Building the Kantorovich potential of four electrons on 11 sites of a triangular lattice

A finite lattice model has four electrons, at most one per site. Along two unit vectors at 60°, the sites are A (3,0), B (2,1), C (3,1), D (0,2), E (1,2), F (2,2), G (3,2), H (0,3), J (1,3), K (2,3), L (0,4):

      A
     B C
  D E F G
   H J K
    L

The Coulomb pair energy 60/r is rounded to w = 60, 35, 30, 23, 20, 17 at squared distances r² = 1, 3, 4, 7, 9, 13. The mean occupations are ρ = A 0.25, B 0.4, C 0.2, D 0.25, E 0.7, F 0.45, G 0.2, H 0.25, J 0.65, K 0.45, L 0.2. A plan is a mixture of configurations (lists of occupied sites) with these means, and V is the least mean repulsion of any plan. No quantum state with these occupations has less.

The pair energies are
   B  C  D  E  F  G  H  J  K  L
A 60 60 23 30 35 30 20 23 23 17
B    60 35 60 60 35 30 35 30 23
C       23 35 60 60 23 30 35 20
D          60 30 20 60 35 23 30
E             60 30 60 60 35 35
F                60 35 60 60 30
G                   23 35 60 23
H                      60 30 60
J                         60 60
K                            35

Given any potential u on the sites, call a configuration's repulsion minus its sum of u its net energy. If c is the lowest of the 330 net energies, averaging gives V ≥ c + Σ u_i ρ_i. Start from the Hartree potential Σ_{j≠i} w_ij ρ_j, rounded: u = A 118, B 160, C 153, D 138, E 163, F 187, G 147, H 163, J 165, K 148, L 137. The lowest is CDFL, with c = 193 − 153 − 138 − 187 − 137 = −422, so V ≥ −422 + 628.25 = 206.25.

If every lowest configuration has at most k electrons in a set S, but ρ(S) > k, raising u on S by δ gains δ(ρ(S) − k), until a fuller configuration ties. Each step scans many sets for an S with a large gain. It lists the configurations that are lowest, then one that ties with them soonest and its present net energy.
1. S = EFJ has ρ = 1.8 but gets 1 from CDFL. CDFJ has 2 there, at 238 − 153 − 138 − 187 − 165 = −405, so δ = 17. Now u = (118, 160, 153, 138, 180, 204, 147, 163, 182, 148, 137), c = −439, V ≥ 219.85.
2. S = EJK has ρ = 1.8 but gets at most 1 from CDFJ, CDFL. CEHK has 2 there, at 218 − 153 − 180 − 163 − 148 = −426, so δ = 13. Now u = (118, 160, 153, 138, 193, 204, 147, 163, 195, 161, 137), c = −452, V ≥ 230.25.
3. S = BEFGJK has ρ = 2.85 but gets 2 from CDFJ, CEHK. BGHJ has 3 there, at 218 − 160 − 147 − 163 − 195 = −447, so δ = 5. Now u = (118, 165, 153, 138, 198, 209, 152, 163, 200, 166, 137), c = −462, V ≥ 234.5.
4. S = ABDEFKL has ρ = 2.7 but gets at most 2 from BGHJ, CDFJ, CEHK, CEJK. ADFJ has 3 there, at 206 − 118 − 138 − 209 − 200 = −459, so δ = 3. Now u = (121, 168, 153, 141, 201, 212, 152, 163, 200, 169, 140), c = −468, V ≥ 236.6.
5. S = ABDEHJKL has ρ = 3.15 but gets at most 3 from ADFJ, CDFJ, CEHK, CEJK, CEKL. AEJK has 4 there, at 231 − 121 − 201 − 200 − 169 = −460, so δ = 8. Now u = (129, 176, 153, 149, 209, 212, 152, 171, 208, 177, 148), c = −492, V ≥ 237.8.
6. S = DEHJL has ρ = 2.05 but gets 2 from ADFJ, AEJK, BDJK, BEKL, CEHK, CEJK, CEKL. CEJL has 3 there, at 240 − 153 − 209 − 208 − 148 = −478, so δ = 14. Now u = (129, 176, 153, 163, 223, 212, 152, 185, 222, 177, 162), c = −520, V ≥ 238.5.
7. S = BEFHJ has ρ = 2.45 but gets at most 2 from ADFJ, AEJK, BDJK, BEKL, CEHK, CEJK, CEJL, CEKL, DEGJ. AEFJ has 3 there, at 268 − 129 − 223 − 212 − 222 = −518, so δ = 2. Now u = (129, 178, 153, 163, 225, 214, 152, 187, 224, 177, 162), c = −524, V ≥ 239.4.
8. S = FGHJKL has ρ = 2.2 but gets 2 from ADFJ, AEFJ, AEJK, BDFJ, BDJK, BEGJ, BEJK, BEKL, CEHK, CEJK, CEJL, DEGJ. BFHJ has 3 there, at 280 − 178 − 214 − 187 − 224 = −523, so δ = 1. Now u = (129, 178, 153, 163, 225, 215, 153, 188, 225, 178, 163), c = −526, V ≥ 239.6.

The lowest configurations can now be mixed into ρ, and such a plan attains the bound:
probability | configuration | repulsion | sum of u
0.2 | ADFJ | 23 + 35 + 23 + 30 + 35 + 60 = 206 | 732
0.15 | BEGJ | 60 + 35 + 35 + 30 + 60 + 35 = 255 | 781
0.15 | BEKL | 60 + 30 + 23 + 35 + 35 + 35 = 218 | 744
0.1 | BFHJ | 60 + 30 + 35 + 35 + 60 + 60 = 280 | 806
0.1 | CEHK | 35 + 23 + 35 + 60 + 35 + 30 = 218 | 744
0.1 | CEJK | 35 + 30 + 35 + 60 + 35 + 60 = 255 | 781
0.05 | AEFJ | 30 + 35 + 23 + 60 + 60 + 60 = 268 | 794
0.05 | DEGJ | 60 + 20 + 35 + 30 + 60 + 35 = 240 | 766
0.05 | EFHK | 60 + 60 + 35 + 35 + 60 + 30 = 280 | 806
0.05 | EFKL | 60 + 35 + 35 + 60 + 30 + 35 = 255 | 781
Hence V = 0.2·206 + 0.15·255 + 0.15·218 + 0.1·280 + 0.1·218 + 0.1·255 + 0.05·268 + 0.05·240 + 0.05·280 + 0.05·255 = 239.6, which is 74.45 below the mean field, Σ_{i<j} w_ij ρ_i ρ_j ≈ 314.05. Relative to that 74.45, the gap was 45% initially, 13% after step 2, 4.0% after step 4, 1.5% after step 6 and 0.27% after step 7.